How a Zeeman field on B3 polarizes the rest of 1,3-azaborine

1,3-Azaborine, C₄H₆BN, is the planar ring NH–CH–BH–CH–CH–CH, numbered 1 to 6 in that order. The ring atoms lie on a circle in the yz plane, with z pointing from its centre to N1 and numbers increasing from +z towards +y, and outside bonds are radial. It has N1–C2 = 1.35, C2–B3 = 1.51, B3–C4 = 1.52, C4–C5 = 1.40, C5–C6 = 1.40, C6–N1 = 1.35, N–H = 1.01, C–H = 1.09 and B–H = 1.19 Å. Ĥ is the Coulomb Hamiltonian of 6 π electrons (36 more are frozen) in 6 orbitals: π₁² π₂² π₃² of Hartree–Fock (RHF) in cc-pVDZ, and the 3 virtual π combinations closest to the STO-3G space. Its rounded integrals define a finite-basis problem, not the continuum one. Energies are in Eh, with totals counted from E(RHF) = −234.091 Eh. The Fock levels are π₁ −0.574 (58% on N1), π₂ −0.376 (45% on C5), π₃ −0.274 (30% on C2), π₄ 0.186 (28% each on C2 and C4), π₅ 0.270 (34% on C5) and π₆ 0.463 (37% on B3). Percentages are uncertified weights of orbitals on atoms and, below, of vectors in excitations i → a of the RHF determinant (only the largest are listed).

ψ is the lowest of 175 ¹A′ states (in Cs), with energy E₀. Let O_b be the π spin S_z on atom b, in Löwdin-orthogonalized projections of the valence STO-3G functions. Adding −εO_a to Ĥ, where a is B3, changes ⟨O_b⟩ by εR_b to first order. Bound R_b, first when b is C5. Bounds are rounded outwards. Widths are taken from the printed bounds; other table entries, intermediate steps and diagnostics use unrounded values.

As an exception, the self-response's ratio to the uncoupled one comes from the printed numbers. Its range is rounded outwards.

R_b = 2⟨f|K⁻¹|g⟩, where K = Ĥ − E₀, and f and g are O_aψ and O_bψ, both triplets. An untimed diagonalization, then verified, supplies ψ and the gap in K ⪰ Δ for each symmetry in which f has a part:
symmetry | states | lowest state | Δ | f consists of | ‖f‖ | ‖g‖ | ⟨f, g⟩
³A′ | 189 | 91% π₃ → π₄ | 0.162 | 43% π₃ → π₆ and 38% π₃ → π₅ | 0.3425 | 0.3929 | 0.0044

For any x and y, with residuals r = f − Kx and s = g − Ky, J = ⟨f, y⟩ + ⟨x, s⟩ is off by ⟨r|K⁻¹|s⟩. As ‖2K⁻¹ − 1/Δ‖ ≤ 1/Δ, R_b lies in 2J + (⟨r, s⟩ ± ‖r‖‖s‖)/Δ (Barnsley–Robinson). With x = y = 0 this is (0.004428 ± 0.3425×0.3929)/0.162 ≈ [−0.81, 0.86]. Taking x = f/ω, with f's mean excitation energy ω = 0.321, and y likewise, gives 0.0598 + (0.005411 ± 0.1186×0.1297)/0.162 ≈ [−0.01, 0.19]. Later rows make J stationary in larger spaces: the span of O_cψ over all atoms c, or excitations of the determinant. Widths are relative to the uncertified R_b = 0.0950.
x and y | dimension | ms | 2J | centre shift | ± | R_b | relative width | R_a
x = y = 0 | 0 | 0.7 | 0 | 0.027 | 0.831 | [−0.81, 0.86] | 1760% | [0.00, 1.45]
x ∝ f, y ∝ g | 1 | 0.7 | 0.06 | 0.033 | 0.095 | [−0.01, 0.19] | 211% | [0.73, 0.91]
span of all O_cψ | 5 | 1 | 0.062 | 0.048 | 0.092 | [0.01, 0.21] | 211% | [0.75, 0.92]
singles | 9 | 1 | 0.086 | 0.061 | 0.511 | [−0.37, 0.66] | 1080% | [0.64, 1.54]
up to doubles | 54 | 1 | 0.057 | 0.104 | 0.424 | [−0.27, 0.59] | 905% | [0.69, 1.43]
up to triples | 135 | 2 | 0.0947 | 0.0024 | 0.019 | [0.078, 0.117] | 41% | [0.801, 0.844]
up to quadruples | 180 | 2 | 0.0941 | 0.0057 | 0.0083 | [0.091, 0.109] | 19% | [0.804, 0.823]

The 5 vectors made from the correlated ψ give an interval 4.3 times narrower than the 54 excitations of the determinant.

For all atoms, beside the uncertified sum over uncoupled RHF orbitals:
b | bonds from B3 | ⟨f, g⟩ | uncoupled | x ∝ f, y ∝ g | span of all O_cψ | up to quadruples | first of all the trial spaces to fix the sign
B3 | 0 | 0.1173 | 0.324 | [0.73, 0.91] | [0.75, 0.92] | [0.804, 0.823] | x ∝ f, y ∝ g
C2 | 1 | −0.0552 | −0.122 | [−0.50, −0.21] | [−0.45, −0.20] | [−0.324, −0.307] | x ∝ f, y ∝ g
C4 | 1 | −0.0534 | −0.116 | [−0.53, −0.26] | [−0.53, −0.28] | [−0.403, −0.383] | x ∝ f, y ∝ g
N1 | 2 | 0.0085 | 0.004 | [0.05, 0.23] | [0.07, 0.24] | [0.135, 0.151] | x ∝ f, y ∝ g
C5 | 2 | 0.0044 | −0.012 | [−0.01, 0.19] | [0.01, 0.21] | [0.091, 0.109] | span of all O_cψ
C6 | 3 | −0.0216 | −0.077 | [−0.47, −0.19] | [−0.49, −0.24] | [−0.358, −0.339] | x ∝ f, y ∝ g

The signs provably alternate with the number of bonds. The uncoupled estimate has the wrong sign at C5. By the best bounds on R_a, the self-response is 2.48 to 2.55 times the uncoupled one.